Rydberg blockade on a 13-site patch of the kagome lattice, at detuning Δ = 6

13 atoms sit on a triangular grid of spacing 1 (dots are empty):
 .   .   .   .   1   .   .
   .   2   .   3   .   .
 4   5   6   7   8   9  10
   .   .  11   .  12   .
 .   .  13   .   .   .   .
A radius of 1.9 blockades 26 pairs. No such pair may be doubly excited. In units of half the Rabi frequency, H = −Σ σˣᵢ − Δk on the allowed configurations, where k counts excited atoms and Δ = 6. Bound the lowest energy E₀.

Bounds, including those on Hψ/ψ, ⟨k⟩ and the cliques' levels, are rounded outwards (lower ones down, upper ones up). Widths come from the printed bounds.

Keeping the blockade only inside the cliques {1,3,8}, {2,4,5}, {6,7,11}, {9,10,12}, {13} enlarges the space, which can only lower the energy. Each clique is then a superatom whose drive grows as √size, with lowest level −(6 + √(36 + 4×3))/2 > −6.465 and −(6 + √(36 + 4×1))/2 > −6.163, so E₀ ≥ −4×6.465 − 6.163 = −32.023.

Off-diagonal elements are ≤ 0, so E₀ ≥ min Hψ/ψ for any ψ > 0 (Barta). The N(k) configurations with k excitations leave at most F(k) atoms free to be excited. Take ψ = 2.4ᵏ. Then Hψ/ψ (last column) is lowest for an excited set that leaves the most free:
k | N | such a set | its free atoms | F | −k/2.4 − 6k − 2.4F ≥
0 | 1 | {} | {1…13} | 13 | −31.2
1 | 13 | {1} | {2,4,5,6,7,9…13} | 10 | −30.42
2 | 52 | {1,4} | {6,7,9…13} | 7 | −29.64
3 | 79 | {1,4,9} | {6,7,11,13} | 4 | −28.85
4 | 44 | {1,4,7,13} | {9,10} | 2 | −30.47
5 | 4 | {1,4,7,9,13} | {} | 0 | −32.09
So this ψ gives E₀ ≥ −32.09. From above, ψ = 13ᵏ weights the rows by N×169ᵏ, mostly k = 4 (6.1%) and k = 5 (93.8%). The unrounded weights give ⟨k⟩ ≥ 4.937, so E₀ ≤ −(6 + 2/13)⟨k⟩ ≤ −30.38.

Now let ψ be any function of k. Barta gives E₀ ≥ −31.59 if every ratio r(k) = ψ(k+1)/ψ(k) has F(k)r(k) ≤ 31.59 − 6k − k/r(k−1). Rounding each down:
  r(0) = 31.59/13 → 2.43
  r(1) = (31.59 − 6 − 1/2.43)/10 → 2.517
  r(2) = (31.59 − 12 − 2/2.517)/7 → 2.685
  r(3) = (31.59 − 18 − 3/2.685)/4 → 3.118
  r(4) = (31.59 − 24 − 4/3.118)/2 → 3.153
and finally 31.59 − 30 − 5/3.153 ≈ 0.0042 ≥ 0. This is a tridiagonal eigenproblem with squared off-diagonals (k+1)F(k) = 13, 20, 21, 16, 10. Rayleigh's upper bound replaces F(k) by its mean (k+1)N(k+1)/N(k), giving 13, 2²×52/13 ≈ 16.0, 3²×79/52 ≈ 13.7, 4²×44/79 ≈ 8.91, 5²×4/44 ≈ 2.27.

Or each excited atom brings its own factor:
atoms | neighbours | factor | true occupation ≈
1, 13 | 1: {3,8} | 5.32 | 0.97
4, 10 | 4: {2,5} | 3.16 | 0.48
2, 12 | 2: {4,5,6,7} | 0.54 | <0.0001
5, 9 | 5: {2,4,6,11} | 3.16 | 0.48
3, 11 | 3: {1,6,7,8,9} | 0.57 | <0.0001
6, 8 | 6: {2,3,5,7,11,13} | 0.3 | <0.0001
7 | 7: {2,3,6,8,11,12} | 5.11 | 0.97
Of the 193 configurations, none is worse than the first of these three:
  {4,6,8,10} excited, none free: −24 − 2/3.16 − 2/0.3 ≥ −31.300
  {2,3,11,12} excited, none free: −24 − 2/0.54 − 2/0.57 ≥ −31.213
  {1,7,13} excited, {4,5,9,10} free: −18 − 2/5.32 − 1/5.11 − 4×3.16 ≥ −31.212
So E₀ ≥ −31.300, against −32.09 with one factor.

Barta's and Rayleigh's bounds, each optimized separately, with parameters counted after symmetry and widths relative to the 1.120686 that driving provably gains below −30:
  ψ(k), from the two tridiagonal eigenvalues (5 parameters): [−31.5865, −30.4031], 106%
  a factor per excited atom (7 parameters): [−31.2052, −31.1206], 7.5%
  × a function of k (11 parameters): [−31.1294, −31.1206], 0.79%
  × a factor per free atom (16 parameters, 0.1 s): [−31.12104, −31.12068], 0.032%
  × pair factors at distance 2 in the blockade graph (31 parameters, 0.1 s): [−31.120738, −31.120685], 0.0047%
  eigenvector (all 193 configurations): [−31.120687, −31.120686]

Eigenvectors also give E₀ ≥ −29.9156 at Δ = 5.75 and −32.3291 at 6.25. By concavity in Δ, the ground state's ⟨k⟩ lies between 4(31.120686 − 29.9156) = 4.820344 and 4(32.3291 − 31.120686) = 4.833656. So a measurement finds one of the 4 maximum independent sets with probability ≥ ⟨k⟩ − 4 ≥ 0.820344 (numerically 0.84).